Exact dimer ground states of a spin-(½, ½, 2) chain with one dimer and a lone spin per cell

Each cell n ∈ ℤ has spins aₙ, bₙ and cₙ of lengths ½, ½ and 2 (ħ = 1), in that order. With Tₙ = aₙ + bₙ,

H = D + λV, D = Σₙ 0.5 Tₙ², V = Σₙ [cₙ·Tₙ + 2 aₙ₊₁·Tₙ].

Singlets on these dimers have energy 0. Bracket the range −λ₋ ≤ λ ≤ λ₊ in which no state is lower.

Bounds are rounded outwards (lower ones down, upper ones up), but values after ≈ are rounded to the nearest. Percentages come from the printed bounds.

If C is a spin, or a sum of spins, outside a dimer of total spin T, and has length at most ℓ, then −r T²/2 ≤ C·T ≤ ℓ T²/2, with r = 1 for ℓ = ½ and ℓ + 1 otherwise, the triplet being the worst case. H ≥ 0 as long as each dimer's term in D pays for its terms in λV.

For λ > 0, the terms of V, grouped by dimer, obey (cₙ + aₙ₊₁)·Tₙ + aₙ₊₁·Tₙ ≥ −(7/2 + 1) Tₙ²/2, so λ₊ ≥ 2/9. H is also the sum of the translates of

0.5 T₁² + λ[c₁·T₁ + 2 a₂·T₁],

which on a₁…a₂ first turns negative at |λ| = 0.5000 for total spin ½, 0.2324 for 3/2 and 0.7071 for 5/2 (and no sooner for any other), so λ₊ ≥ 0.232.

Any state with ⟨λV⟩ < 0 wins once |λ| > ⟨D⟩/|⟨V⟩|. Trial states that gained little or nothing are left out. As a product state that repeats every two cells, couple c₁ + a₂ (spin 5/2) with b₁ to total spin 2, pointing down, so that ⟨b₁·c₁⟩ = −7/5, ⟨b₁·a₂⟩ = −7/20, ⟨cᶻ₁⟩ = −28/15, ⟨aᶻ₂⟩ = −7/15 and ⟨bᶻ₁⟩ = 1/3; likewise c₂ + a₃ with b₂, pointing up. Per cell this has ⟨D⟩ = 163/180 and ⟨V⟩ = −511/150, so λ₊ ≤ 815/3066 ≈ 0.2658. The best state of a finite run, with singlets and unpolarized lone spins elsewhere, gives λ₊ ≤ 0.2635 on a₁…b₃ (total spin 1) and 0.2597 on a₁…c₃ (2). Matrix-product states of bond dimension χ give λ₊ ≤ 0.9280/3.7151 ≤ 0.2498 (χ = 4), 0.8556/3.4679 ≤ 0.2468 (χ = 8) and 0.8508/3.4569 ≤ 0.2462 (χ = 16). Sharing each term among its copies in a cluster, equally or optimally, gives these lower bounds on λ₊:

best cluster tried of each length | equal shares | optimized | short of 0.2462 by | time
a₁…a₂ | 0.232 | 0.232 | 5.8% | 0.02 s
c₁…a₃ | 0.232 | 0.232 | 5.8% | 0.02 s
b₁…a₃ | 0.232 | 0.232 | 5.8% | 0.03 s
a₁…a₃ | 0.232 | 0.2394 | 2.8% | 0.06 s
c₁…a₄ | 0.232 | 0.2394 | 2.8% | 0.4 s
a₁…c₃ | 0.223 | 0.2394 | 2.8% | 3 s

So 0.2394 ≤ λ₊ ≤ 0.2462. The lower bound comes from the row a₁…a₃, and the upper from the state with χ = 16, by separate certificates that are not printed.

For λ < 0, the terms of −V, grouped by dimer, obey −(cₙ + aₙ₊₁)·Tₙ − aₙ₊₁·Tₙ ≥ −(5/2 + 1/2) Tₙ²/2, so λ₋ ≥ 1/3.

As a product state that repeats every cell, point a₁, b₁, c₁ up. Per cell this has ⟨D⟩ = 1 and ⟨V⟩ = 3, so λ₋ ≤ 1/3. So λ₋ = 1/3 exactly.